Extinction rate of an epidemic with temporary immunity

Each site of an infinite chain is empty (0) or holds a particle (infected, I, or recovered and immune, R). Strings of adjacent sites change as follows:
I → R at rate 1
R → 0 at rate 1.5
I0 → II and 0I → II at rate 0.25 each
R → I at rate 0.5
Bound the gap α above the empty state: the supremum of the rates at which the mean particle number decays exponentially from every finite start.

Bounds are rounded outwards (lower ones down, upper ones up). Percentages come from the printed bounds.

Let [w] count the occurrences of a pattern w, with * for any site, and let a prime denote the expected rate of change. Empty sites can be eliminated, as in [I0] = [I] − [II] − [IR]. Then
[I]′ = −0.5[I] + 0.5[R] − 0.5[II] − 0.25[IR] − 0.25[RI]
[R]′ = [I] − 2[R]
[II]′ = 0.5[I] − 2.5[II] + 0.25[IR] + 0.25[RI] + 0.5[I*I] − 0.5[III] − 0.5[IRI]
[IR]′ = [II] − 3[IR] + 0.5[RR] + 0.25[I*R] − 0.25[IIR] − 0.25[IRR]
[RI]′ = [II] − 3[RI] + 0.5[RR] + 0.25[R*I] − 0.25[RII] − 0.25[RRI]
[RR]′ = [IR] + [RI] − 4[RR]

Lower bounds. These equations need not close. It is enough to find a combination F, at least a multiple of the particle number, with F′ ≤ −γF in every finite configuration; then α ≥ γ.
- F = 50[I] + 14[R] has F′ = −11[I] − 3[R] − 25[II] − 12.5[IR] − 12.5[RI]. On the configurations I, R, II, IR, RI, RR, −F′/F is 0.22, 0.21, 0.47, 0.41, 0.41, 0.21. In general −F′ − 0.21F = 0.5[I] + 0.06[R] + 25[II] + 12.5[IR] + 12.5[RI] ≥ 0, so α ≥ 0.21.
- F = 100[I] + 31[R] − 37[II] − 15[IR] − 15[RI] − 4[RR] = 63[I] + 27[R] + 15[0I] + 4[0R] + 22[I0] + 11[IR] has F′ = −37.5[I] − 12[R] + 12.5[II] + 6.75[IR] + 6.75[RI] + [RR] − 18.5[I*I] − 3.75[I*R] + 18.5[III] + 3.75[IIR] + 18.5[IRI] + 3.75[IRR] − 3.75[R*I] + 3.75[RII] + 3.75[RRI]. On the configurations I, R, II, IR, RI, RR, −F′/F is 0.38, 0.39, 0.38, 0.37, 0.37, 0.40. In general −F′ − 0.35F = 0.65[R] + 1.5[0I] + 0.5[0R] + [I0] + 2.95[II] + 0.9[RR] + 18.5[I0I] + 3.75[I0R] + 3.75[R0I] ≥ 0, so α ≥ 0.35.

Upper bounds. Ending the process once its particles span more than 2 sites only speeds the decay. The shapes I, R, II, IR, RI, RR then have the generator G = [[−1.5,1,0.5,0,0,0], [0.5,−2,0,0,0,0], [0,0,−2.5,1,1,0], [1.5,0,0.5,−3.25,0,1], [1.5,0,0.5,0,−3.25,1], [0,3,0,0.5,0.5,−4]]. The vector f = (36, 13, 38, 36, 36, 22) has −Gf = (22, 8, 23, 22, 22, 13) ≤ 0.616f, so α ≤ 0.616. Widths 1, 2, 3, 5, 7 with f optimized give 1.00, 0.611, 0.470, 0.398, 0.3856 (the last in 2 s).

An F with F′ ≥ −γF likewise gives α ≤ γ. Linear programs over the patterns up to each length, verified in integers, give:
length | α ≥ | α ≤ | seconds
1 | 0.219 | 0.634 | 0.2
2 | 0.3785 | 0.460 | 0.2
3 | 0.3826 | 0.411 | 0.3
4 | 0.3830 | 0.394 | 0.7
5 | 0.3831 | 0.3872 | 7

So 0.3831 ≤ α ≤ 0.3856, a width of 0.65% of the upper bound. Counts of single sites reach 57% of the upper bound.